A one-dimensional cluster ABCD with contact forces

The real line holds one particle A of mass 2, one particle B of mass 2, one particle C of mass 1 and one particle D of mass 1. H = Σpᵢ²/2mᵢ + Σgᵢⱼδ(xᵢ − xⱼ) over six pairs (ħ = 1), where g(AB) = −2, g(AC) = −1, g(AD) = −4, g(BC) = −4, g(BD) = −4 and g(CD) = 1. Is ABCD stable, and where is the bottom E of its spectrum?

Decimal bounds, including those on the margin of stability, are rounded outwards (lower ones down, upper ones up). Percentages come from the printed bounds.

A pair of reduced mass μ has the cusp exp(−κ|x|), with κ = −μg: κ(AB) = 2 × 1 = 2, κ(AC) = 1 × 2/3 = 2/3, κ(AD) = 4 × 2/3 = 8/3, κ(BC) = 4 × 2/3 = 8/3, κ(BD) = 4 × 2/3 = 8/3 and κ(CD) = −1 × 1/2 = −1/2. So AB is bound at −½ × 2 × 2 = −2, AC is bound at −½ × 2/3 × 1 = −1/3, AD is bound at −½ × 8/3 × 4 = −16/3, BC is bound at −½ × 8/3 × 4 = −16/3 and BD is bound at −½ × 8/3 × 4 = −16/3.

Hall–Post: the internal kinetic energy is the sum of the pairs' relative ones with weights (mᵢ + mⱼ)/6, and each weight divides that pair's energy. Dropping the CD repulsion leaves E ≥ −2/(2/3) − (1/3)/(1/2) − (16/3)/(1/2) − (16/3)/(1/2) − (16/3)/(1/2) = −107/3 ≥ −35.6667.

Barta: E is at least the least Hψ/ψ of any positive ψ. The product ψ of the six cusps cancels every δ, and decays in each gap at the rate a = Σκ of the pairs spanning it. With vᵢ = −∂ᵢ ln ψ/mᵢ, the twelve orderings up to reflection have
ordering | a | v | Hψ/ψ = −Σ½mv² | probability, rounded to sum to 1
ABCD | 16/3, 26/3, 29/6 | −8/3, −5/3, 23/6, 29/6 | −347/12 | 0.0509
ABDC | 16/3, 26/3, 17/6 | −8/3, −5/3, 35/6, 17/6 | −371/12 | 0.0868
ACBD | 16/3, 41/6, 29/6 | −8/3, −3/2, 1, 29/6 | −251/12 | 0.0645
ACDB | 16/3, 41/6, 22/3 | −8/3, −3/2, −1/2, 11/3 | −785/36 | 0.0425
ADBC | 16/3, 29/6, 17/6 | −8/3, 1/2, 1, 17/6 | −49/4 | 0.1556
ADCB | 16/3, 29/6, 22/3 | −8/3, 1/2, −5/2, 11/3 | −857/36 | 0.0601
BACD | 22/3, 26/3, 29/6 | −11/3, −2/3, 23/6, 29/6 | −395/12 | 0.0370
BADC | 22/3, 26/3, 17/6 | −11/3, −2/3, 35/6, 17/6 | −419/12 | 0.0631
BCAD | 22/3, 29/6, 29/6 | −11/3, 5/2, 0, 29/6 | −113/4 | 0.0663
BDAC | 22/3, 41/6, 17/6 | −11/3, 1/2, 2, 17/6 | −259/12 | 0.0800
CABD | 17/6, 41/6, 29/6 | −17/6, −2, 1, 29/6 | −745/36 | 0.1215
CBAD | 17/6, 29/6, 29/6 | −17/6, −1, 0, 29/6 | −601/36 | 0.1717
The least value, in BADC, proves E ≥ −419/12 ≥ −34.9167. The probabilities go as 1/Πa, and averaging with their unrounded values gives E ≤ −22.1696.

The v need not be a gradient. Squaring ∂ᵢ + mᵢvᵢ proves E ≥ −max Σ½mv² whenever the separation speeds of two neighbours, before and after their exchange, add up to at least −2g: 4 for AB, 2 for AC, 8 for AD, 8 for BC, 8 for BD and −2 for CD. The optimum rounds to this, with v reversed and negated in mirror images.
ordering | v | Σ½mv²
ABCD | −2.58, −1.26, 3.62, 4.04 | 22.957
ABDC | −2.64, −1.03, 4.88, 2.46 | 22.9635
ACBD | −2.74, −1.91, 1.21, 4.95 | 23.047
ACDB | −2.82, −1.31, −0.52, 3.74 | 22.93325
ADBC | −3.44, −0.46, 1.63, 4.1 | 23.0013
ADCB | −2.88, 0.77, −2.02, 3.51 | 22.95115
BACD | −3.13, −0.45, 3.27, 3.91 | 22.9899
BADC | −2.95, −0.56, 4.82, 2.18 | 23.0085
BCAD | −3.33, 1.87, 0.15, 4.5 | 22.98485
BDAC | −3.65, −0.26, 2.36, 2.85 | 22.98715
CABD | −3.05, −1.88, 0.73, 5.34 | 22.97635
CBAD | −3.86, −1.06, 0.33, 5.35 | 22.99355
In CBAD, for instance, CB has 2.8 + 5.2 = 8 with BCAD, BA has 1.39 + 2.61 = 4 with CABD and AD has 5.02 + 2.98 = 8 with CBDA. Hence E ≥ −23.047.

For an upper bound, let the rate in a gap depend freely on the two groups that it separates: a = 5.7 for A–BCD, 7.1 for B–ACD, 3.2 for C–ABD, 4.9 for D–ABC, 8.1 for AB–CD, 7.1 for AC–BD and 5.6 for AD–BC.
ordering | probability | v | Σ½mv² | contacts Σga
ABCD | 0.0593 | −2.85, −1.2, 3.2, 4.9 | 26.69 | −11.4 − 32.4 + 4.9 = −38.9
ABDC | 0.0907 | −2.85, −1.2, 4.9, 3.2 | 26.69 | −11.4 − 32.4 + 3.2 = −40.6
ACBD | 0.0676 | −2.85, −1.4, 1.1, 4.9 | 22.32 | −5.7 − 28.4 − 19.6 = −53.7
ACDB | 0.0467 | −2.85, −1.4, 0, 3.55 | 21.71 | −5.7 + 7.1 − 28.4 = −27
ADBC | 0.1312 | −2.85, 0.1, 1.2, 3.2 | 14.69 | −22.8 − 22.4 − 12.8 = −58
ADCB | 0.0591 | −2.85, 0.1, −1.5, 3.55 | 21.86 | −22.8 + 5.6 − 28.4 = −45.6
BACD | 0.0476 | −3.55, −0.5, 3.2, 4.9 | 29.98 | −14.2 − 8.1 + 4.9 = −17.4
BADC | 0.0728 | −3.55, −0.5, 4.9, 3.2 | 29.98 | −14.2 − 32.4 + 3.2 = −43.4
BCAD | 0.0688 | −3.55, 1.5, 0.35, 4.9 | 25.86 | −28.4 − 5.6 − 19.6 = −53.6
BDAC | 0.0831 | −3.55, 0, 1.95, 3.2 | 21.53 | −28.4 − 28.4 − 3.2 = −60
CABD | 0.1204 | −3.2, −1.95, 1.1, 4.9 | 22.14 | −3.2 − 14.2 − 19.6 = −37
CBAD | 0.1527 | −3.2, −1.2, 0.35, 4.9 | 18.69 | −12.8 − 11.2 − 19.6 = −43.6
The unrounded entries give E ≤ −22.5213, and sums of 3, 8 and 24 such functions give −22.5574, −22.6549 and −22.6966 (0.75 s).

Against E ≤ −22.6966, relative gaps are 57% for Hall–Post, 54% for Barta and 1.3% for the unrounded v, whose bound is −22.9852 (20 ms). Dropping the CD repulsion lowers that to −24.683. Uncertified, the optimum's multipliers (and the trial state) give probability 0.134 (0.142) to CBAD, 0.104 (0.122) to ADBC and 0.118 (0.118) to CABD, the trial state's three likeliest orderings, while ⟨δ⟩ is 3.35 (3.40) for AB, 1.95 (2.03) for AC, 3.43 (3.39) for AD, 2.85 (2.81) for BC, 3.43 (3.37) for BD and 1.52 (1.65) for CD.

The same bound on the fragments gives thresholds of at least −16.8651 for C + ABD, −32/3 for AD + BC, at least −9.7979 for A + BCD, at least −9.0891 for D + ABC, −17/3 for AC + BD, at least −5.3588 for B + ACD and −2 for AB + CD. So ABCD is stable, by at least 5.8315, or about 26% of |E|.